Testing 16 moments of four fermion modes

The c are fermion operators, and n = c†c. Does any state have these means?
  (a) ⟨n₁⟩ = 0.5, ⟨n₂⟩ = 0.4, ⟨n₃⟩ = 0.4, ⟨n₄⟩ = 0.5, ⟨n₁n₂⟩ = 0.1, ⟨n₁n₃⟩ = 0, ⟨n₁n₄⟩ = 0.4, ⟨n₂n₃⟩ = 0.2, ⟨n₂n₄⟩ = 0.1, ⟨c†₁c₂⟩ = −0.2, ⟨c†₁c₃⟩ = 0.1, ⟨c†₂c₃⟩ = 0, ⟨n₁c†₂c₃⟩ = 0, ⟨n₃c†₁c₂⟩ = 0, ⟨n₃c†₂c₄⟩ = 0.1, ⟨c†₁c†₂c₄c₃⟩ = −0.1
  (b) ⟨n₁⟩ = 0.18, ⟨n₂⟩ = 0.72, ⟨n₃⟩ = 0.58, ⟨n₄⟩ = 0.42, ⟨n₁n₂⟩ = 0.08, ⟨n₁n₃⟩ = 0.08, ⟨n₁n₄⟩ = 0.02, ⟨n₂n₃⟩ = 0.32, ⟨n₂n₄⟩ = 0.32, ⟨c†₁c₂⟩ = −0.04, ⟨c†₁c₃⟩ = −0.22, ⟨c†₂c₃⟩ = 0.16, ⟨n₁c†₂c₃⟩ = −0.08, ⟨n₃c†₁c₂⟩ = −0.16, ⟨n₃c†₂c₄⟩ = −0.24, ⟨c†₁c†₂c₄c₃⟩ = 0.12
  (c) ⟨n₁⟩ = 0.3, ⟨n₂⟩ = 0.9, ⟨n₃⟩ = 0.3, ⟨n₄⟩ = 0.5, ⟨n₁n₂⟩ = 0.1, ⟨n₁n₃⟩ = 0.1, ⟨n₁n₄⟩ = 0, ⟨n₂n₃⟩ = 0.3, ⟨n₂n₄⟩ = 0.5, ⟨c†₁c₂⟩ = −0.3, ⟨c†₁c₃⟩ = 0, ⟨c†₂c₃⟩ = −0.2, ⟨n₁c†₂c₃⟩ = 0, ⟨n₃c†₁c₂⟩ = 0, ⟨n₃c†₂c₄⟩ = 0.1, ⟨c†₁c†₂c₄c₃⟩ = 0.1
  (d) ⟨n₁⟩ = 0.15, ⟨n₂⟩ = 0.85, ⟨n₃⟩ = 0.1, ⟨n₄⟩ = 0.6, ⟨n₁n₂⟩ = 0.05, ⟨n₁n₃⟩ = 0.05, ⟨n₁n₄⟩ = 0.05, ⟨n₂n₃⟩ = 0, ⟨n₂n₄⟩ = 0.5, ⟨c†₁c₂⟩ = 0.3, ⟨c†₁c₃⟩ = −0.05, ⟨c†₂c₃⟩ = 0.15, ⟨n₁c†₂c₃⟩ = 0.05, ⟨n₃c†₁c₂⟩ = 0, ⟨n₃c†₂c₄⟩ = 0, ⟨c†₁c†₂c₄c₃⟩ = −0.05

(a) For A = x₁·n₁c₃ + x₂·c†₂c₃c₁ + x₃·n₃c₁ + x₄·c†₄c₂c₁ with real x, every state has ⟨A†A + AA†⟩ = xᵀMx ≥ 0 (the T2 condition). Here Mᵢⱼ is the real part of ⟨Oᵢ†Oⱼ + OⱼOᵢ†⟩, for the operators O in A. The given means are real, so the adjoint of each operator has the same mean:
  M₁₁ = ⟨n₁⟩; M₁₂ = −⟨c†₁c₂⟩ + ⟨n₃c†₁c₂⟩; M₁₃ = −⟨c†₁c₃⟩; M₁₄ = −⟨c†₁c†₂c₄c₃⟩
  M₂₂ = ⟨n₂⟩ − ⟨n₁n₂⟩ + ⟨n₁n₃⟩ − ⟨n₂n₃⟩; M₂₃ = ⟨c†₂c₃⟩ − ⟨n₁c†₂c₃⟩; M₂₄ = 0
  M₃₃ = ⟨n₃⟩; M₃₄ = ⟨n₃c†₂c₄⟩
  M₄₄ = ⟨n₄⟩ + ⟨n₁n₂⟩ − ⟨n₁n₄⟩ − ⟨n₂n₄⟩
With the given numbers, M = [[0.5, 0.2, −0.1, 0.1], [0.2, 0.1, 0, 0], [−0.1, 0, 0.4, 0.1], [0.1, 0, 0.1, 0.1]]. No principal 2 × 2 minor is negative. Completing squares,
  10xᵀMx = (2x₁ + x₂)² + (x₁ − x₃ + x₄)² + (1/3)(3x₃ + 2x₄)² − (4/3)x₄².

The squared forms are independent, so a negative coefficient makes xᵀMx negative for some x, and no state has these means. For example, A = n₁c₃ + n₃c₁ − 2c†₂c₃c₁ − 2c†₄c₂c₁ demands ⟨n₁⟩ + 4⟨n₂⟩ + ⟨n₃⟩ + 4⟨n₄⟩ + 4⟨c†₁c₂⟩ − 2⟨c†₁c₃⟩ − 4⟨c†₂c₃⟩ + 4⟨n₁n₃⟩ − 4⟨n₁n₄⟩ − 4⟨n₂n₃⟩ − 4⟨n₂n₄⟩ + 4⟨n₁c†₂c₃⟩ − 4⟨n₃c†₁c₂⟩ − 4⟨n₃c†₂c₄⟩ + 4⟨c†₁c†₂c₄c₃⟩ ≥ 0, but 0.5 + 4·0.4 + 0.4 + 4·0.5 + 4·(−0.2) − 2·0.1 − 4·0.4 − 4·0.2 − 4·0.1 − 4·0.1 + 4·(−0.1) = −0.1.

(b) With the given numbers, M = [[0.18, −0.12, 0.22, −0.12], [−0.12, 0.4, 0.24, 0], [0.22, 0.24, 0.58, −0.24], [−0.12, 0, −0.24, 0.16]]. Completing squares,
  50xᵀMx = (1/2)(−3x₁ − 6x₃ + 4x₄)² + (1/18)(9x₁ − 12x₂ + 4x₃)² + (4/27)(9x₂ + 11x₃)² − (211/27)x₃².

No state has these means: A = 2n₁c₃ − n₃c₁ + c†₂c₃c₁ demands 4⟨n₁⟩ + ⟨n₂⟩ + ⟨n₃⟩ − 4⟨c†₁c₂⟩ + 4⟨c†₁c₃⟩ − 2⟨c†₂c₃⟩ − ⟨n₁n₂⟩ + ⟨n₁n₃⟩ − ⟨n₂n₃⟩ + 2⟨n₁c†₂c₃⟩ + 4⟨n₃c†₁c₂⟩ ≥ 0, but 4·0.18 + 0.72 + 0.58 − 4·(−0.04) + 4·(−0.22) − 2·0.16 − 0.08 + 0.08 − 0.32 + 2·(−0.08) + 4·(−0.16) = −0.14.

(c) With the given numbers, M = [[0.3, 0.3, 0, −0.1], [0.3, 0.6, −0.2, 0], [0, −0.2, 0.3, 0.1], [−0.1, 0, 0.1, 0.1]]. Completing squares,
  10xᵀMx = (−x₁ + x₃ + x₄)² + (1/2)(2x₁ + 3x₂ + x₃)² + (1/6)(3x₂ − 7x₃)² − (20/3)x₃².

No state has these means: A = n₁c₃ − n₃c₁ − c†₂c₃c₁ + c†₄c₂c₁ demands ⟨n₁⟩ + ⟨n₂⟩ + ⟨n₃⟩ + ⟨n₄⟩ + 2⟨c†₁c₂⟩ + 2⟨c†₁c₃⟩ + 2⟨c†₂c₃⟩ + ⟨n₁n₃⟩ − ⟨n₁n₄⟩ − ⟨n₂n₃⟩ − ⟨n₂n₄⟩ − 2⟨n₁c†₂c₃⟩ − 2⟨n₃c†₁c₂⟩ − 2⟨n₃c†₂c₄⟩ − 2⟨c†₁c†₂c₄c₃⟩ ≥ 0, but 0.3 + 0.9 + 0.3 + 0.5 + 2·(−0.3) + 2·(−0.2) + 0.1 − 0.3 − 0.5 − 2·0.1 − 2·0.1 = −0.1.

(d) With the given numbers, M = [[0.15, −0.3, 0.05, 0.05], [−0.3, 0.85, 0.1, 0], [0.05, 0.1, 0.1, 0], [0.05, 0, 0, 0.1]]. Completing squares,
  20xᵀMx = (1/2)(x₁ + 2x₄)² + (1/2)(x₁ + 2x₂ + 2x₃)² + (1/2)(2x₁ − 7x₂)² − (19/2)x₂².

No state has these means: A = 2n₁c₃ − n₃c₁ + c†₂c₃c₁ − c†₄c₂c₁ demands 4⟨n₁⟩ + ⟨n₂⟩ + ⟨n₃⟩ + ⟨n₄⟩ − 4⟨c†₁c₂⟩ + 4⟨c†₁c₃⟩ − 2⟨c†₂c₃⟩ + ⟨n₁n₃⟩ − ⟨n₁n₄⟩ − ⟨n₂n₃⟩ − ⟨n₂n₄⟩ + 2⟨n₁c†₂c₃⟩ + 4⟨n₃c†₁c₂⟩ + 2⟨n₃c†₂c₄⟩ + 4⟨c†₁c†₂c₄c₃⟩ ≥ 0, but 4·0.15 + 0.85 + 0.1 + 0.6 − 4·0.3 + 4·(−0.05) − 2·0.15 + 0.05 − 0.05 − 0.5 + 2·0.05 + 4·(−0.05) = −0.15.